Relaxation rate of a birth–death process with saturable gain

A count n = 0, 1, 2, … rises by one at rate b(n) = 0.5n + 2(n + 1)/(n + 7) (division + saturable gain) and falls by one at rate d(n) = 0.25n + 0.02n(n − 1)(n − 2) (decay + three-body loss). Bound the generator's gap Δ, with no cut-off on n.

Bounds are rounded outwards (lower ones down, upper ones up), and the constant B in Hardy's inequality is rounded up. Percentages come from the printed bounds.

For any observable f, the differences f(n+1) − f(n) decay under a tridiagonal matrix whose row n is −d(n), a(n) = b(n) + d(n+1), −b(n+1). Constants drop out, so its lowest level is Δ. A positive trial vector with successive ratios v(n) gives Chen's Barta-type bound Δ ≥ inf κ(n), κ = a(n) − d(n)/v(n−1) − b(n+1)v(n).
With v = 1, κ = (6n⁴ + 84n³ + 221n² − 711n − 2600)/[100(n + 7)(n + 8)], and runs −13/28, −5/12, −79/300, 1/1100, 0.379, 0.873, …. Its least value is at n = 0, and gives no bound.

From π(n+1)/π(n) = b(n)/d(n+1), the equilibrium π runs 0.025, 0.028, 0.057, 0.109, 0.169, 0.201, 0.180, 0.124, 0.066, 0.028, 0.0094, 0.0026, …, with median 5. Hardy's inequality gives Δ ≥ 1/(4B), where B is the largest product of a tail's probability and the resistance Σ1/(πb) between it and the median. From the unrounded π, the largest on each side are 0.0249 × 192 for n ≤ 0 and 0.230 × 2.78 for n ≥ 7. So Δ ≥ 1/(4 × 4.79) ≥ 0.0521.

To force κ ≥ x, take p(n) = b(n+1)v(n) from the pivots p(n) = a(n) − x − b(n)d(n)/p(n−1):
n | b | d | a | p at x = 0.197, rounded down | at 0.198, up
0 | 2/7 | 0 | 15/28 | 0.3387 | 0.3378
1 | 1 | 0.25 | 1.5 | 0.5648 | 0.562
2 | 5/3 | 0.5 | 761/300 | 0.8642 | 0.8559
3 | 2.3 | 0.87 | 3.78 | 1.267 | 1.245
4 | 32/11 | 1.48 | 1179/220 | 1.763 | 1.703
5 | 3.5 | 2.45 | 7.4 | 2.339 | 2.167
6 | 53/13 | 3.9 | 2607/260 | 3.032 | 2.492
7 | 65/14 | 5.95 | 4677/350 | 4.054 | 2.08
8 | 5.2 | 8.72 | 17.53 | 6.147 | −4.468
9 | 5.75 | 12.33 | 22.65 | – | –
As p(8) ≥ b(9), continue with v = 1. Then κ(9 + j) − 0.197 ≥ (60j⁴ + 3000j³ + 53853j² + 405249j + 1041456)/[1000(j + 16)(j + 17)] ≥ 0, so Δ ≥ 0.197. The pivot −4.468 shows that a finite block has a level at or below 0.198, so Δ ≤ 0.198.

The same two tests, with x optimized:
pivots kept | tail v | Δ ≥ | Δ ≤ | width over the best upper bound | seconds
2 | 1 | none | 0.324 | – | 0.1
4 | 1 | none | 0.224 | – | 0.1
6 | 1 | 0.170 | 0.2033 | 17% | 0.1
7 | 1 | 0.1919 | 0.2000 | 4.1% | 0.1
9 | 1 | 0.19714 | 0.19772 | 0.29% | 0.1
11 | 1 | 0.197400 | 0.197429 | 0.015% | 0.1
13 | 1 | 0.197409 | 0.197411 | 0.0010% | 0.1

So 0.197409 ≤ Δ ≤ 0.197411, a width of 0.0010% of the upper bound. Hardy reaches 26% of that bound. The test function n has ⟨b⟩/Var n ≈ 3.47/4.28, about 4.11 times that bound (uncertified).